Thermal magnetization of the spin-½ transverse-field Ising ferromagnet on the dual bow-tie lattice with two types of bond at T = 4

The infinite dual bow-tie lattice has sites A, B and C in each cell (x,y). With a bare letter meaning cell 0, the bonds of type 1 are the translates of A–B, A–C(0,−1) and B–C; those of type 2 are the translates of A–B(1,0) and B–C(−1,0). Each site has Pauli matrices X, Y, Z, and H is the sum of −XᵢXⱼ over bonds of type 1, −(1/2) XᵢXⱼ over bonds of type 2 and −2 Zᵢ over sites. Bound ⟨Z₁⟩, where spin 1 is on A, in any equilibrium state at temperature T = 4 that has all of H's symmetries.

Bounds are rounded outwards (lower ones down, upper ones up), unless marked "about". Gaps come from the printed numbers.

In equilibrium no local operator a can lower the free energy, which gives the energy–entropy balance ⟨a†[H,a]⟩/T ≥ ⟨a†a⟩ ln(⟨a†a⟩/⟨aa†⟩). The right side is convex, and so at least its tangent (1 + t)⟨a†a⟩ − c⟨aa†⟩ whenever c ≥ eᵗ.

Number the nearby sites 2 = B, 3 = C(0,−1), 4 = B(1,0), 5 = C, 6 = A(−1,0), 7 = C(−1,0). Then [H, X₁] = −4iY₁ and [H, Z₁] = 2iY₁X₂ + 2iY₁X₃ + iY₁X₄, and so on. Symmetry, with complex conjugation, reduces the averages needed below to m₁ = ⟨Z₁⟩, m₂ = ⟨X₁X₂⟩, m₃ = ⟨X₁X₄⟩ and m₄ = ⟨X₁X₃⟩. Each inequality is scaled to whole numbers.

For a lower bound:
a = X₁ + iY₁ has ⟨a†a⟩ = 2 − 2m₁, ⟨aa†⟩ = 2 + 2m₁ and ⟨a†[H,a]⟩ = −8 + 8m₁ + 2m₂ + m₃ + 2m₄, and with t = −1/4, c = 11/14 gives −54 + 142m₁ + 14m₂ + 7m₃ + 14m₄ ≥ 0.
As no m exceeds 1 in size, m₁ ≥ 19/142, about 0.134.

For an upper bound:
a = X₁ − iY₁ has ⟨a†a⟩ = 2 + 2m₁, ⟨aa†⟩ = 2 − 2m₁ and ⟨a†[H,a]⟩ = 8 + 8m₁ + 2m₂ + m₃ + 2m₄, and with t = 3/2, c = 9/2 gives 24 − 48m₁ + 2m₂ + m₃ + 2m₄ ≥ 0.
As no m exceeds 1 in size, m₁ ≤ 29/48, about 0.604.

Imposing this for every a on k connected sites, at 12 equally spaced t up to ±1.375, with stationarity and positive density matrices on k + 1 sites, is a semidefinite program. Gaps are relative to the last interval's midpoint, 0.435.
k | shapes of k sites | unknown averages | m₁ ≥ | m₁ ≤ | gap | time
1 | 2 | 11 | 0.243 | 0.571 | 75% | 0.3 s
2 | 3 | 74 | 0.360 | 0.489 | 30% | 0.5 s
3 | 7 | 605 | 0.396 | 0.473 | 18% | 17 s

At k = 3, the range is [−0.950, 0.950] without the balance inequalities, [0.395, 0.875] with only the negative t, [0.293, 0.474] with only the positive t, and [0.392, 0.474] with four t up to ±1.125. Leaving out stationarity gives [0.378, 0.483]. At other temperatures, with the t spaced to suit, it is [0.121, 0.127] at T = 16, [0.230, 0.252] at T = 8, [0.561, 0.750] at T = 2 and [0.669, 0.919] at T = 1.